The 1sσ level of OH⁸⁺ at R = 0.6 bohr

An electron in ℝ³ has H = −½Δ − 8/r_A − 1/r_B in atomic units, with A and B fixed 0.6 apart. In ξ = (r_A+r_B)/0.6 and η = (r_B−r_A)/0.6, 1sσ has axial angular momentum m = 0, no node in ξ and no node in η. We enclose the 1sσ eigenvalue E.

Bounds are rounded outwards (lower ones down, upper ones up). Gaps and percentages come from the printed numbers, unless stated otherwise.

At R = 0 the level is the 1s state of charge 9, at −81/2. At large R, 1sσ becomes A's n = 1 parabolic state with n₁ = 0, n₂ = 0, at −32. The multipole series −32 − 1/R estimates −33.6667, without proof.

With E = −(50/9)p², 2r_Ar_B(H−E) splits into
X = −∂(ξ²−1)∂ + p²(ξ²−1) − 5.4ξ on ξ > 1 and Y = −∂(1−η²)∂ + p²(1−η²) − 4.2η on |η| < 1.
Let α be X's lowest eigenvalue, and β Y's lowest. Both grow with p, and they cancel at the p of 1sσ. So any p and λ with α ≥ λ ≥ −β prove E ≥ −(50/9)p², and the reverse inequalities prove the reverse.

For a lower bound take p = 2.47 and λ = −0.57, and put ν = 5.4/2p = 270/247 and x = 4.94(ξ−1). Expand in Laguerre functions, f = e^(−x/2) Σ cₖLₖ(x). X is the diagonal 9.88(k+1/2) − ν(ν−1) − 5.4, plus D†D with D = x d/dx + x/2 − 23/247. D†D is a sum of squares that link neighbouring k. Dropping the squares that reach k ≥ 2 can only lower X + 0.57. It leaves a diagonal tail ≥ 19.7 and this form, exact in the proof and rounded here:
0.008212c₀² + 9.888c₁² + (0.09312c₀ + c₁)².
Gaussian elimination, here and below on the exact form, gives the pivots 0.0169 (c₀), 10.4 (c₁). Each negative one counts an eigenvalue under λ, and with no negative pivot, α ≥ −0.57.

On series Σ (2l+1)uₗPₗ(η) of Legendre polynomials, Y − 0.57 has the form Σ [(2l+1)(l²+l−4.77)uₗ² + 4.2(l+1)(uₗ−uₗ₊₁)² + 6.1009(l+1)(l+2)(uₗ−uₗ₊₂)²/(2l+3)]. Dropping the squares that reach l ≥ 6 leaves a tail ≥ 37.23 and this symmetric 6×6 band matrix:
l | diagonal | to l+1 | to l+2 | pivot
0 | 3.497 | −4.2 | −4.067 | 3.50
1 | 11.61 | −8.4 | −7.321 | 6.57
2 | 41.68 | −12.6 | −10.46 | 10.1
3 | 100.9 | −16.8 | −13.56 | 18.1
4 | 185.3 | −21 | – | 61.6
5 | 312.1 | – | – | 253
With no negative pivot, β ≥ 0.57 and E ≥ −(50/9)(2.47)² ≥ −33.90.

For an upper bound keep every square, but set the coefficients with k ≥ 2 or l ≥ 6 to zero, which can only raise α and β. At p = 2.45, λ = −0.58 and ν = 54/49, X + 0.58 gives
−0.03245c₀² + 9.768c₁² + (0.1020c₀ + c₁)² + (−0.8980c₁)²,
which is about −0.022 at (c₀, c₁) = (1, 0), so α < −0.58. Y − 0.58 gives Σ [(2l+1)(l²+l−4.78)uₗ² + 4.2(l+1)(uₗ−uₗ₊₁)² + 6.0025(l+1)(l+2)(uₗ−uₗ₊₂)²/(2l+3)], which is about −13 at (u₀, u₁, u₂, u₃, u₄, u₅) = (33, 20, 8, 3, 1, 0). So β < 0.58 and E < −33.34.

Keeping N Laguerre and L Legendre terms, and tuning p, gives these bounds on E. The spreads are the distances between the two bounds on α, and on β, at the true p.
N | L | α spread | β spread | lower | upper | gap/(−E) | time
0 | 0 | – | – | −122 | none | – | 5 ms
2 | 2 | 6×10⁻⁵ | 5 | −87.7 | −27.3 | 179% | 6 ms
2 | 4 | 6×10⁻⁵ | 0.4 | −36.8 | −33.4 | 10% | 7 ms
2 | 6 | 6×10⁻⁵ | 0.003 | −33.693 | −33.670 | 0.068% | 6 ms
2 | 8 | 6×10⁻⁵ | 6×10⁻⁶ | −33.67142 | −33.67096 | 0.0014% | 7 ms
3 | 8 | 1×10⁻⁶ | 6×10⁻⁶ | −33.671071 | −33.671023 | 0.00014% | 6 ms
4 | 10 | 5×10⁻⁸ | 3×10⁻⁹ | −33.67102629 | −33.67102592 | 1.1×10⁻⁶% | 7 ms
The first row, with no squares, solves 2p + 2.7/p − 7.29/p² = 9.6. With long cuts but one whole group of squares omitted, the bound is −68.3 without p²(1−η²) (103% too low), −42.0 without 4.2(1−η) (25% too low) and −33.728 without D†D (0.17% too low). The estimate −33.6667 was 0.013% too high.

Uncertified, the eigenfunctions of X and Y for 1sσ have ⟨ξ⟩ = 1.207, ⟨ξ²⟩ = 1.498, ⟨η⟩ = 0.788 and ⟨η²⟩ = 0.667. So ⟨1/r_A⟩ = (10/3)(1.207 + 0.788)/(1.498 − 0.667) = 8.00, ⟨1/r_B⟩ = (10/3)(1.207 − 0.788)/(1.498 − 0.667) = 1.68. Their unrounded values give ⟨−½Δ⟩ = 32.0 and, by the virial theorem, dE/dR = 2.8.

Changing the number of ξ nodes from 0, cuts that reach a gap of 0.01% before rounding give:
level | ξ, η nodes | p | N | L | E
1sσ | 0, 0 | 2.5 | 2 | 7 | [−33.673, −33.670]
2sσ | 1, 0 | 1.3 | 4 | 6 | [−8.9842, −8.9840]
3sσ | 2, 0 | 0.86 | 5 | 5 | [−4.1337, −4.1333]
4sσ | 3, 0 | 0.65 | 8 | 5 | [−2.3712, −2.3710]
5sσ | 4, 0 | 0.53 | 13 | 5 | [−1.5365, −1.5364]
Written as −81/(2(n−δ)²), their midpoints have the quantum defects δ ≈ −0.097, −0.123, −0.130, −0.133 and −0.134.